Barta's bound for the XXZ model on a polyhedron of 4 triangles and 12 quadrilaterals

For 16 spins 1/2, H = Σ (−SᵢˣSⱼˣ − SᵢʸSⱼʸ + 2 SᵢᶻSⱼᶻ) over 30 bonds: the path 1–2–…–16, 1–4, 1–14, 2–15, 3–5, 3–9, 4–13, 5–8, 6–12, 6–13, 7–11, 8–10, 9–15, 10–16, 12–16, 14–16. Bound the lowest energy E with total Sᶻ = 0, and the step from E to the lowest energy with Sᶻ = 1.

Bounds are rounded outwards (lower ones down, upper ones up) unless marked “about”, and the stars' minima are rounded down. Errors and the step's range come from the printed bounds.

Every exchange element is −1/2, though the graph has odd loops, so E ≥ min Hψ/ψ for any ψ > 0 on the 12,870 configurations with 8 spins down. If a counts antiparallel bonds, ψ = 1 has Hψ/ψ = 15 − 1.5a. As a is at most 26 and averages 30×2×8×8/(16×15) = 16, −24 ≤ E ≤ −9.000.

Take ψ = tᵃ with t = 1.38. Exchanging an antiparallel bond's spins adds −½t^(the change in a) to the diagonal energy. The worst configuration at each a:
a | configurations | down spins of the worst | Hψ/ψ
26 | 4 | {2,4,5,7,9,10,12,14} | −11 − ½(4t⁻² + 4t⁻³ + 14t⁻⁴ + 4t⁻⁵) ≥ −15.141
24 | 18 | {2,4,6,7,9,10,12,14} | −9 − ½(t² + t⁻¹ + 9t⁻² + 4t⁻³ + 5t⁻⁴ + 2t⁻⁵ + 2t⁻⁶) ≥ −14.473
23 | 40 | {1,2,5,7,9,10,12,13} | −8 − ½(2t + 4 + 2t⁻¹ + 2t⁻² + 2t⁻³ + 7t⁻⁴ + 2t⁻⁵ + 2t⁻⁶) ≥ −14.320
22 | 192 | {2,4,5,7,8,10,12,14} | −7 − ½(t⁴ + 3 + 2t⁻¹ + 5t⁻² + 3t⁻³ + 6t⁻⁴ + 2t⁻⁵) ≥ −13.949
21 | 232 | {1,2,4,5,7,9,10,12} | −6 − ½(t⁵ + t² + t + 2 + 4t⁻² + 3t⁻³ + 7t⁻⁴ + 2t⁻⁵) ≥ −13.931
20 | 536 | {2,4,6,7,9,10,13,14} | −5 − ½(t⁴ + 2t² + 4 + 2t⁻¹ + 6t⁻² + 4t⁻³ + t⁻⁴) ≥ −13.917
19 | 864 | {1,2,4,6,8,9,11,12} | −4 − ½(t⁵ + t⁴ + t + 2 + 2t⁻¹ + 10t⁻² + 2t⁻³) ≥ −13.737
18 | 1624 | {1,3,6,8,9,10,11,13} | −3 − ½(2t⁶ + 2 + 4t⁻¹ + 8t⁻² + 2t⁻³) ≥ −14.837
17 | 2008 | {1,2,6,8,9,10,11,13} | −2 − ½(t⁶ + 3t² + 4t + 3 + 2t⁻¹ + 3t⁻² + t⁻³) ≥ −14.273
16 | 1916 | {1,3,4,6,8,9,10,11} | −1 − ½(2t⁶ + t³ + t² + 2t + 1 + t⁻¹ + 6t⁻² + t⁻⁵ + t⁻⁶) ≥ −14.163
15 | 1944 | {3,4,6,8,9,10,11,13} | −½(2t⁶ + t⁴ + 2t³ + 1 + 2t⁻¹ + 5t⁻² + t⁻³ + t⁻⁴) ≥ −14.214
14 | 1528 | {1,2,7…11,13} | 1 − ½(2t⁶ + 2t³ + 2t² + 4t + 4t⁻²) ≥ −14.250
13 | 904 | {1,4,7…11,13} | 2 − ½(t⁶ + 2t⁴ + 2t³ + 4t² + t + 3) ≥ −13.707
12 | 532 | {1…5,7,10,11} | 3 − ½(t⁶ + 3t⁵ + t⁴ + 2t² + t + 2 + t⁻¹ + t⁻²) ≥ −13.994
11 | 320 | {1…5,8,10,11} | 4 − ½(2t⁶ + 2t⁵ + t⁴ + t³ + t² + t + 3) ≥ −14.182
10 | 156 | {1,3,4,5,8,9,10,11} | 5 − ½(4t⁶ + 4t³ + 2) ≥ −15.070
9 | 24 | {1…8} | 6 − ½(2t⁵ + 5t⁴ + 2t²) ≥ −9.977
8 | 28 | {1…5,8,9,10} | 7 − ½(2t⁶ + 2t⁵ + 2t⁴ + 2t³) ≥ −11.167
So E ≥ −15.141. Raising t worsens the row a = 10, and lowering it a = 26. Numerically, those values of a hold <0.001% and 27% of the true state's weight.

For comparison, a star of d bonds with Sᶻ = m has its lowest level at −Δ/4 − ½√((d+1)²/4 + (Δ² − 1)m²) if |m| ≤ (d − 1)/2, where Δ = 2 is the zz coupling. Its polarized states, at Δd/4, lie higher. H is half the sum of the stars of 3 and 4 bonds around every site, with the minima −0.5 − ½√(2² + 3×1²) and −0.5 − ½√(2.5² + 3×1.5²), so E ≥ ½(−4×1.823 − 12×2.303) = −17.464.

The eigenvector certifies −13.52929 ≤ E ≤ −13.52928. Barta's and Rayleigh's bounds, each optimized, with parameters counted after symmetry and errors relative to that upper end:
  tᵃ (1 parameter): −15.133 (12%) and −13.245 (2.1%)
  a factor per bond (5 parameters): −14.796 (9.4%) and −13.302 (1.7%)
  + pairs at distance 2 (13 parameters, 0.2 s): −14.413 (6.5%) and −13.380 (1.1%)
  + all pairs (18 parameters, 0.1 s): −14.249 (5.3%) and −13.413 (0.86%)
Rayleigh's best t is about 1.598, and at its unrounded value Barta's bound is about −37.5.

With 7 spins down, such functions give [−13.46, −12.587]. So by them alone the step lies between −13.46 + 13.413 = −0.047 and −12.587 + 14.249 = 1.662, which doesn't even show its sign. That sector's eigenvector certifies [−12.67634, −12.67633], and the two eigenvectors narrow the difference to [0.85294, 0.85296].